Can one electron bind eight equal nuclei as a regular octagon, in a π state? Bounding the critical charge with a few certificates

An electron moves around these fixed nuclei, whose positions in bohr are R times these (x, y, z):
  1: charge 1 at (1.31, 0, 0)
  2: charge 1 at (0.92, 0.92, 0)
  3: charge 1 at (0, 1.31, 0)
  4: charge 1 at (−0.92, 0.92, 0)
  5: charge 1 at (−1.31, 0, 0)
  6: charge 1 at (−0.92, −0.92, 0)
  7: charge 1 at (0, −1.31, 0)
  8: charge 1 at (0.92, −0.92, 0)
E(R) is the lowest level that is odd in z. In atomic units, without the constant repulsion between the nuclei, H = −∇²/2 + V, where V is the sum over the nuclei of −(charge)/(distance from the nucleus). The lowest such state is χ = z times a positive function, as it has no nodes beyond those that its symmetry forces. Since ∇²χ = 0, ∇²(χf) = χΔf, where Δf = ∇²f + 2∇χ·∇f/χ.

The nuclei repel with an energy C/R, where C, the sum of their inverse distances at R = 1, is just over 17.187. If every nucleus has charge Z ≤ 2 instead, and all distances are divided by Z, the total energy is Z²(E(R) + ZC/R). An atom and bare nuclei far apart have −Z²/8 in this symmetry. So the shape is bound only if
  ZC < −R(E(R) + 1/8).
Variational calculations with many Gaussians find the right side largest near R = 7.2, where E ≈ −0.7471 makes it 4.479 (computed). So the condition can be met up to about Z = 0.261. The task is to prove, without a basis set, that the right side is at most K = 4.6 for every R up to 30.

A few values of R are enough. With lengths in units of R, R²H is the kinetic energy plus R times a fixed potential, so R²E(R) is a minimum of linear functions of R. It is therefore concave, and lies above its chords. It is 0 at R = 0. The claim is that it lies above the parabola −R²/8 − KR. If a proved bound E ≥ e puts it above by a margin
  m = R²(1/8 + e) + KR,
call √(8m) that point's radius. The chord between two points R₁ < R₂ stays above the parabola if R₂ − R₁ is at most the sum of their radii, since the tangent from each point touches the parabola one radius away. So it is enough to cover the range from 0 to 30 with intervals of these radii, the last of them centred at 30 or beyond.

The local energy of φ = χ exp(−S) is
  W = Hφ/φ = V + ΔS/2 − |∇S|²/2.
For any state ψ of this symmetry, integration by parts gives ⟨ψ|H − W|ψ⟩ = ∫|∇ψ − ψ∇φ/φ|²/2 ≥ 0, so E ≥ inf W (Barta's inequality). Here S must be finite inside the region. It may have cusps, but no kink across a surface, which would add a delta function to W. “Proved” means that W ≥ the bound was verified for all configurations by interval arithmetic on boxes, with 1/r as a coordinate far away, and with each pole bounded through its coefficient. Proved bounds on E, and their radii, are rounded down.

Terms that are alike share a coefficient, and are written as sums:
  Σ is over all the nuclei
  Σ_A is over nuclei 1, 3, 5 and 7
  Σ_B is over nuclei 2, 4, 6 and 8
  Σ_M is over the pairs (2, 6) and (4, 8), 2.6R apart
Inside a sum, a is the electron's distance from the first nucleus and b from the second. So |∇a| = 1 and Δa = 4/a, and c = ∇a·∇b is the cosine of the angle between the directions to the two nuclei. Also r² = x² + y² + z².

Each new term in S comes from a scan of simple ones, with constants sized from the charges and the variational calculation at that R. Every candidate in turn is added, with all the coefficients roughly optimized, and one is picked by how much of the gap to the computed E it closes, with a penalty for its length. The other candidates shown are sampled afterwards, favouring those that gain, but leaving out any that beat it or nearly tie.

Round 1. Try R = 2. There E ≈ −2.09 (computed), which would allow a radius of 3.3. With only the terms Σ_A(a) and Σ_B(a), S loses too much of the margin. Try about 20 candidates for another term, including these:
  term | best bound | radius
  ln(Σ(1/(5 + a))) | −2.180 | 2.8
  ln(Σ(exp(−0.5a))) | −2.119 | 3.1
Keep ln(Σ(exp(−0.5a))).
With S = 0.06 Σ_A(a) + 0.06 Σ_B(a) − 2.3 ln(Σ(exp(−0.5a))), E ≥ −2.13 is proved.
So m = 2²(1/8 − 2.13) + 4.6×2 ≈ 1.18, and the radius is at least 3, which reaches from 0 to 5. The intervals now reach R = 5.

Round 2. Step beyond the intervals by about the last radius, and try R = 8. There E ≈ −0.6842 (computed), which would allow a radius of 2.8. The terms so far give at best −0.732 (computed), which loses too much of the margin. Try about 110 candidates for another term, including these:
  term | best bound | radius
  ln(Σ(1/(20 + a)²)) | −0.702 | none
  ln(0.7 Σ_A(exp(−0.25a)) + Σ_B(exp(−0.25a))) | −0.700 | none
  ln(Σ(exp(−0.25a))) | −0.697 | 1.2
Keep ln(Σ(exp(−0.25a))). That is still too low, so try about 110 candidates for another term, including these:
  term | best bound | radius
  1/Σ(a) | −0.6947 | 1.6
  Σ_M(ab/(a + b)) | −0.6895 | 2.3
  ln(2 Σ_A(exp(−0.25a)) + Σ_B(exp(−0.25a))) | −0.6969 | 1.3
Keep Σ_M(ab/(a + b)).
With S = −0.117 Σ_A(a) + 0.2 Σ_B(a) − 0.09 ln(Σ(exp(−0.5a))) − 3.5 ln(Σ(exp(−0.25a))) − 0.35 Σ_M(ab/(a + b)), E ≥ −0.6901 is proved.
So m = 8²(1/8 − 0.6901) + 4.6×8 ≈ 0.634, and the radius is at least 2.2, which reaches from 5.8 to 10.2. That leaves a hole between 5 and 5.8.

Round 3. Try R = 5.4, inside the hole. There E ≈ −0.950 (computed), which would allow a radius of 2.5.
With S = −0.1 Σ_A(a) + 0.16 Σ_B(a) − 0.25 ln(Σ(exp(−0.5a))) − 4 ln(Σ(exp(−0.25a))) − 0.3 Σ_M(ab/(a + b)), E ≥ −0.957 is proved.
So m = 5.4²(1/8 − 0.957) + 4.6×5.4 ≈ 0.579, and the radius is at least 2.1, which reaches from 3.3 to 7.5. The intervals now reach R = 10.2.

Round 4. Step beyond the intervals by about the last radius, and try R = 12. There E ≈ −0.4915 (computed), which would allow a radius of 4.4.
With S = −0.062 Σ_A(a) + 0.12 Σ_B(a) + 0.1 ln(Σ(exp(−0.5a))) − 3 ln(Σ(exp(−0.25a))) − 0.2 Σ_M(ab/(a + b)), E ≥ −0.5011 is proved.
So m = 12²(1/8 − 0.5011) + 4.6×12 ≈ 1.04, and the radius is at least 2.8, which reaches from 9.2 to 14.8. The intervals now reach R = 14.8.

Round 5. Step beyond the intervals by about the last radius, and try R = 17. There E ≈ −0.3789 (computed), which would allow a radius of 6.2.
With S = −0.025 Σ_A(a) + 0.06 Σ_B(a) + 0.35 ln(Σ(exp(−0.5a))) − 3 ln(Σ(exp(−0.25a))) − 0.1 Σ_M(ab/(a + b)), E ≥ −0.3887 is proved.
So m = 17²(1/8 − 0.3887) + 4.6×17 ≈ 1.99, and the radius is at least 3.9, which reaches from 13.1 to 20.9. The intervals now reach R = 20.9.

Round 6. Step beyond the intervals by about the last radius, and try R = 24. There E ≈ −0.3038 (computed), which would allow a radius of 7.7.
With S = −0.023 Σ_A(a) + 0.045 Σ_B(a) + 1.43 ln(Σ(exp(−0.5a))) − 5 ln(Σ(exp(−0.25a))) − 0.07 Σ_M(ab/(a + b)), E ≥ −0.3096 is proved.
So m = 24²(1/8 − 0.3096) + 4.6×24 ≈ 4.07, and the radius is at least 5.7, which reaches from 18.3 to 29.7. The intervals now reach R = 29.7.

Round 7. The end of the range needs a certificate of its own, so try R = 30. There E ≈ −0.2681 (computed), which would allow a radius of 8.6.
With S = −0.015 Σ_A(a) + 0.032 Σ_B(a) + 2.95 ln(Σ(exp(−0.5a))) − 8 ln(Σ(exp(−0.25a))) − 0.05 Σ_M(ab/(a + b)), E ≥ −0.2726 is proved.
So m = 30²(1/8 − 0.2726) + 4.6×30 ≈ 5.16, and the radius is at least 6.4, which reaches from 23.6 to 36.4. The intervals now reach R = 36.4.

These 7 certificates prove E(R) ≥ −1/8 − 4.6/R for all R ≤ 30. So at none of those sizes can one electron bind this shape if 0.268 ≤ Z ≤ 2, where the lower end is just over K/C. In particular, H₈⁷⁺ is not bound in this shape and state at any of these sizes.